Temple and Schur bounds for Cr₅ as a 5-site fragment of the triangular lattice

All 5 sites are Cr³⁺ (s = 3/2). H = Σ J Sᵢ·Sⱼ over 6 bonds (model values, cm⁻¹):
J = 21 on 3–5
J = 16 on 1–2, 2–3, 2–4, 3–4
J = 12 on 1–3
Bound E(S), the lowest energy of total spin S, and find the ground state's spin.

Bounds are rounded outwards (lower ones down, upper ones up), and the squared elements w and the terms of Schur's sum are rounded up. Errors and differences come from the printed numbers.

With S(…) summing spins, H is H₀ = 16 S(1,4)·S₂ + 16 S(1,2,4,5)·S₃ plus V = −4 S₁·S₃ + 5 S₃·S₅. If S(1,4), S(1,2,4) and S(1,2,4,5) have spins a, b and c, H₀ has Kambe's levels ε = −8 a(a+1) + 8 b(b+1) − 8 c(c+1) + 8 S(S+1) − 60. Piece by piece,
  −4 S₁·S₃ ≥ −4×(3/2)×(3/2) = −9
  5 S₃·S₅ ≥ −5×(3/2)×(3/2 + 1) = −18.75
So V ≥ −9 − 18.75 = −27.75.

By Weyl, a sector's nth level is at least its nth ε − 27.75; ρ is this bound for n = 2. Its first Kambe state has ⟨H⟩ = η ≥ E, where each bond of V adds J × projection factors × the dot product of the groups it joins. V's squared elements w to other states follow from 6j symbols, and only nonzero ones are listed. Temple gives E ≥ η − Σw/(ρ − η) if η < ρ. The Schur complement gives E ≥ L if L < ρ and Σ w/(ε − 27.75 − L) ≤ η − L.

S = 3/2, 34 multiplets: (a, b, c) = (3, 3/2, 3) at ε = −192, (3, 5/2, 3) at −152, (3, 3/2, 2) at −144, (2, 3/2, 3) at −144, …
  η = −192 − 4×(2/5)×(−6) + 5×(1/2)×(−6) = −197.4, and ρ = −179.75.
  To (3, 5/2, 3) at −152: w = 4²×6/25 = 3.84
  To (3, 3/2, 2) at −144: w = (−4×4 − 5×5)²×63/2000 < 52.952
  To (2, 3/2, 3) at −144: w = 4²×63/125 = 8.064
  To (2, 1/2, 2) at −120: w = 4²×441/800 = 8.82
  To (3, 5/2, 2) at −104: w = 4²×3/500 = 0.096
  To (2, 5/2, 3) at −104: w = 4²×3/500 = 0.096
  To (2, 3/2, 2) at −96: w = 4²×441/10000 = 0.7056
  To (2, 5/2, 2) at −56: w = 4²×3/20000 = 0.0024
  Temple: E ≥ −197.4 − 74.576/17.65 ≥ −201.63.
  Schur: L = −199.94 works, as 3.84/20.19 + 52.952/28.19 + 8.064/28.19 + 8.82/52.19 + 0.096/68.19 + 0.096/68.19 + 0.7056/76.19 + 0.0024/116.19 ≤ 0.1902 + 1.8784 + 0.2861 + 0.169 + 0.0015 + 0.0015 + 0.0093 + 0.0001 = 2.5361 ≤ 2.54.

S = 5/2, 36 multiplets: (a, b, c) = (3, 5/2, 4) at ε = −176, (3, 3/2, 3) at −152, (2, 5/2, 4) at −128, (3, 7/2, 4) at −120, …
  η = −176 − 4×(17/56)×(−15/2) + 5×(3/8)×(−15/2), between −180.9554 and −180.9553, and ρ = −179.75.
  To (3, 3/2, 3) at −152: w = 4²×27/56 < 7.7143
  To (2, 5/2, 4) at −128: w = 4²×45/98 < 7.347
  To (3, 7/2, 4) at −120: w = 4²×6075/50176 < 1.9372
  To (3, 5/2, 3) at −112: w = (−17×4 − 35×5)²×81/87808 < 54.471
  To (2, 3/2, 3) at −104: w = 4²×27/40 = 10.8
  To (2, 7/2, 4) at −72: w = 4²×81/50176 < 0.02583
  To (2, 5/2, 3) at −64: w = 4²×81/3430 < 0.37785
  To (3, 7/2, 3) at −56: w = 4²×675/351232 < 0.030749
  To (2, 7/2, 3) at −8: w = 4²×9/351232 < 0.00040999
  Temple: E ≥ −180.9554 − 82.70433899/1.2053 ≥ −249.58, worse than Weyl's −203.75.
  Schur: L = −184.37 works, as 7.7143/4.62 + 7.347/28.62 + 1.9372/36.62 + 54.471/44.62 + 10.8/52.62 + 0.02583/84.62 + 0.37785/92.62 + 0.030749/100.62 + 0.00040999/148.62 ≤ 1.6698 + 0.2568 + 0.053 + 1.2208 + 0.2053 + 0.0004 + 0.0041 + 0.0004 + 0.0001 = 3.4107 ≤ 3.4146.

S = 1/2, 20 multiplets: (a, b, c) = (3, 3/2, 2) at ε = −168, (2, 1/2, 2) at −144, (3, 3/2, 1) at −136, (3, 5/2, 2) at −128, …
  η = −168 − 4×(2/5)×(−9/2) + 5×(1/2)×(−9/2) = −172.05, and ρ = −171.75.
  To (2, 1/2, 2) at −144: w = 4²×567/640 = 14.175
  To (3, 3/2, 1) at −136: w = (−4×4 − 5×5)²×3/100 = 50.43
  To (3, 5/2, 2) at −128: w = 4²×189/400 = 7.56
  To (2, 3/2, 2) at −120: w = 4²×567/2000 = 4.536
  To (2, 1/2, 1) at −112: w = 4²×21/128 = 2.625
  To (3, 5/2, 1) at −96: w = 4²×3/400 = 0.12
  To (2, 3/2, 1) at −88: w = 4²×21/500 = 0.672
  To (2, 5/2, 2) at −80: w = 4²×189/16000 = 0.189
  To (2, 5/2, 1) at −48: w = 4²×3/16000 = 0.003
  Temple: E ≥ −172.05 − 80.31/0.3 ≥ −439.75, worse than Weyl's −195.75.
  Schur: L = −178.27 works, as 14.175/6.52 + 50.43/14.52 + 7.56/22.52 + 4.536/30.52 + 2.625/38.52 + 0.12/54.52 + 0.672/62.52 + 0.189/70.52 + 0.003/102.52 ≤ 2.1741 + 3.4732 + 0.3358 + 0.1487 + 0.0682 + 0.0023 + 0.0108 + 0.0027 + 0.0001 = 6.2159 ≤ 6.22.

Diagonalization certifies −198.92967 ≤ E(3/2) ≤ −198.92966. Errors from that upper end, relative to η − E ≈ −197.4 + 198.92966 = 1.52966, with Schur and Ritz keeping the lowest Kambe states exactly:
  Weyl: ≥ −219.75 (1361%)
  Temple: ≥ −201.63 (177%)
  1 state: ≥ −199.94 (66%), ≤ −197.4 (100%)
  2 states: ≥ −199.91 (64%), ≤ −197.48 (95%)
  4 states: ≥ −199.010 (5.3%), ≤ −198.71 (14%)
  5 states: ≥ −198.949 (1.3%), ≤ −198.880 (3.2%)
  9 states: ≥ −198.9329 (0.21%), ≤ −198.919 (0.70%)
  17 states: ≥ −198.92984 (0.012%), ≤ −198.92868 (0.064%)

For other spins Weyl gives E(7/2) ≥ −171.75 from (3, 7/2, 5), E(9/2) ≥ −123.75 from (3, 9/2, 6), E(11/2) ≥ −35.75 from (3, 9/2, 6), and no less for the rest. So S = 3/2 is lowest, by between −184.37 + 198.92966 = 14.55966 and −180.9553 + 198.92967 = 17.97437 cm⁻¹.